Weighted Anderson clusters for the spin-(½, 1, 1, ½) Heisenberg tetramerized chain

Each cell n ∈ ℤ has spins aₙ, bₙ, cₙ and dₙ of lengths ½, 1, 1 and ½ (ħ = 1), and

H = Σₙ [aₙ·bₙ + bₙ·cₙ + cₙ·dₙ + 0.5 dₙ·aₙ₊₁].

Bound the ground-state energy per cell, e, by sharing each coupling among its copies in a finite cluster, equally and then optimally.

Gaps and percentage ranges come from the printed, rounded bounds, and the ranges are rounded outwards (lower ends down, upper ends up).

If the translates of K add up to H, then e is at least K's lowest level. All bounds are verified and rounded outwards. On the consecutive sites a₁, b₁, c₁, d₁, a₂ (written a₁…a₂), equal shares give

K = a₁·b₁ + b₁·c₁ + c₁·d₁ + (1/2) d₁·a₂.

The sectors of K begin at −3.4672 for total spin ½ (6 multiplets), −2.513 for 3/2 (7), −0.678 for 5/2 (4) and 2.125 for 7/2 (1). So e ≥ −3.468.

On a₁…b₂, equal shares give

K = (1/2) (a₁·b₁ + a₂·b₂ + d₁·a₂) + b₁·c₁ + c₁·d₁.

The sectors of K begin at −3.4771 for total spin ½ (13 multiplets), −3.024 for 3/2 (17), −2.137 for 5/2 (12), −0.504 for 7/2 (5) and 2.125 for 9/2 (1). So e ≥ −3.478.

The lowest multiplet has ⟨a₁·b₁⟩ = −0.91 and ⟨a₂·b₂⟩ = −0.97. To first order, moving part of a positive coupling to a copy with a higher mean raises the level. Optimizing and rounding gives

K = 0.875 a₁·b₁ + 0.125 a₂·b₂ + b₁·c₁ + c₁·d₁ + 0.5 d₁·a₂.

The sectors of K begin at −3.466 for total spin ½, −3.295 for 3/2, −2.395 for 5/2, −0.621 for 7/2 and 2.125 for 9/2. So e ≥ −3.466.

Matrix-product states of bond dimension χ give e ≤ −3.339 (χ = 2), −3.392 (χ = 4) and −3.4367 (χ = 8 to 48). For 11 of the 24 clusters tried, picked by their results, the table has the lower bound with equal shares, that level's total spin, and the bound with optimized shares. A gap is the distance to −3.4367 as a fraction of |e| ≈ 3.4367.

cluster | spins | states | equal shares | total spin | gap | optimized | gap | time
a₁…a₂ | 5 | 72 | −3.468 | ½ | 0.91% | −3.468 | 0.91% | 0.01 s
d₁…a₃ | 6 | 144 | −3.457 | 0 | 0.59% | −3.457 | 0.59% | 0.02 s
a₁…b₂ | 6 | 216 | −3.478 | ½ | 1.2% | −3.466 | 0.85% | 0.04 s
c₁…d₂ | 6 | 216 | −3.478 | ½ | 1.2% | −3.466 | 0.85% | 0.04 s
b₁…c₂ | 6 | 324 | −3.483 | 0 | 1.3% | −3.483 | 1.3% | 0.01 s
a₁…c₂ | 7 | 648 | −3.479 | ½ | 1.2% | −3.4441 | 0.22% | 0.06 s
a₁…d₂ | 8 | 1296 | −3.464 | 0 | 0.79% | −3.4441 | 0.22% | 0.08 s
a₁…a₃ | 9 | 2592 | −3.453 | ½ | 0.47% | −3.4388 | 0.061% | 0.1 s
d₁…a₄ | 10 | 5184 | −3.4435 | 0 | 0.20% | −3.4386 | 0.055% | 0.3 s
c₁…a₄ | 11 | 15552 | −3.462 | 1 | 0.74% | −3.4378 | 0.032% | 1 s
d₁…b₄ | 11 | 15552 | −3.462 | 1 | 0.74% | −3.4378 | 0.032% | 1 s

So −3.4378 ≤ e ≤ −3.4367. The lower bound comes from the row c₁…a₄, by a separate certificate that is not printed. The cluster b₁…c₂, which cuts a₁·b₁ on the left and c₂·d₂ on the right, leaves an optimized gap of 0.0463, which is 2.3 times the 0.0203 of d₁…a₃, which cuts c₁·d₁ on the left and a₃·b₃ on the right. On a₁…a₃ optimizing gains 0.0142. With the rest kept equal, reweighting aₙ·bₙ, bₙ·cₙ and cₙ·dₙ alone recovers 90% of the unrounded gain; dₙ·aₙ₊₁ alone, 45% (separate gains need not add up).

On d₁…b₄, the rounded shares below, listed from left to right, prove e ≥ −3.4386. This cluster's −3.4378 in the table above uses the shares before rounding. At the optimum, some state of the lowest level gives all copies of a term one mean. The means are uncertified.

term | copies' means at equal shares | new shares | common mean at the optimum | trial state
aₙ·bₙ | −0.87, −0.92, −0.99 | 0.36, 0.64, 0 | −0.941 | −0.943
bₙ·cₙ | −1.55, −1.54 | 0.5, 0.5 | −1.506 | −1.504
cₙ·dₙ | −0.92, −0.93 | 0.64, 0.36 | −0.941 | −0.943
dₙ·aₙ₊₁ | −0.23, −0.08, −0.08 | 0.09, 0.32, 0.09 | −0.100 | −0.095

The classical energy is −2.125, so fluctuations deepen it by 61.7 to 61.8%. Linear spin-wave theory gives −3.2528, above [−3.4378, −3.4367].

With coupling J on dₙ·aₙ₊₁, the cluster a₁…b₂ has these rounded best shares. The upper bounds use χ ≤ 16.

J | equal-share bound | shares of aₙ·bₙ | e ≥ | e ≤
0.25 | −3.451 | 1, 0 | −3.4264 | −3.4195
0.75 | −3.524 | 0.6, 0.4 | −3.522 | −3.467
1 | −3.593 | 0.5, 0.5 | −3.593 | −3.513
1.5 | −3.790 | 1/3, 2/3 | −3.782 | −3.660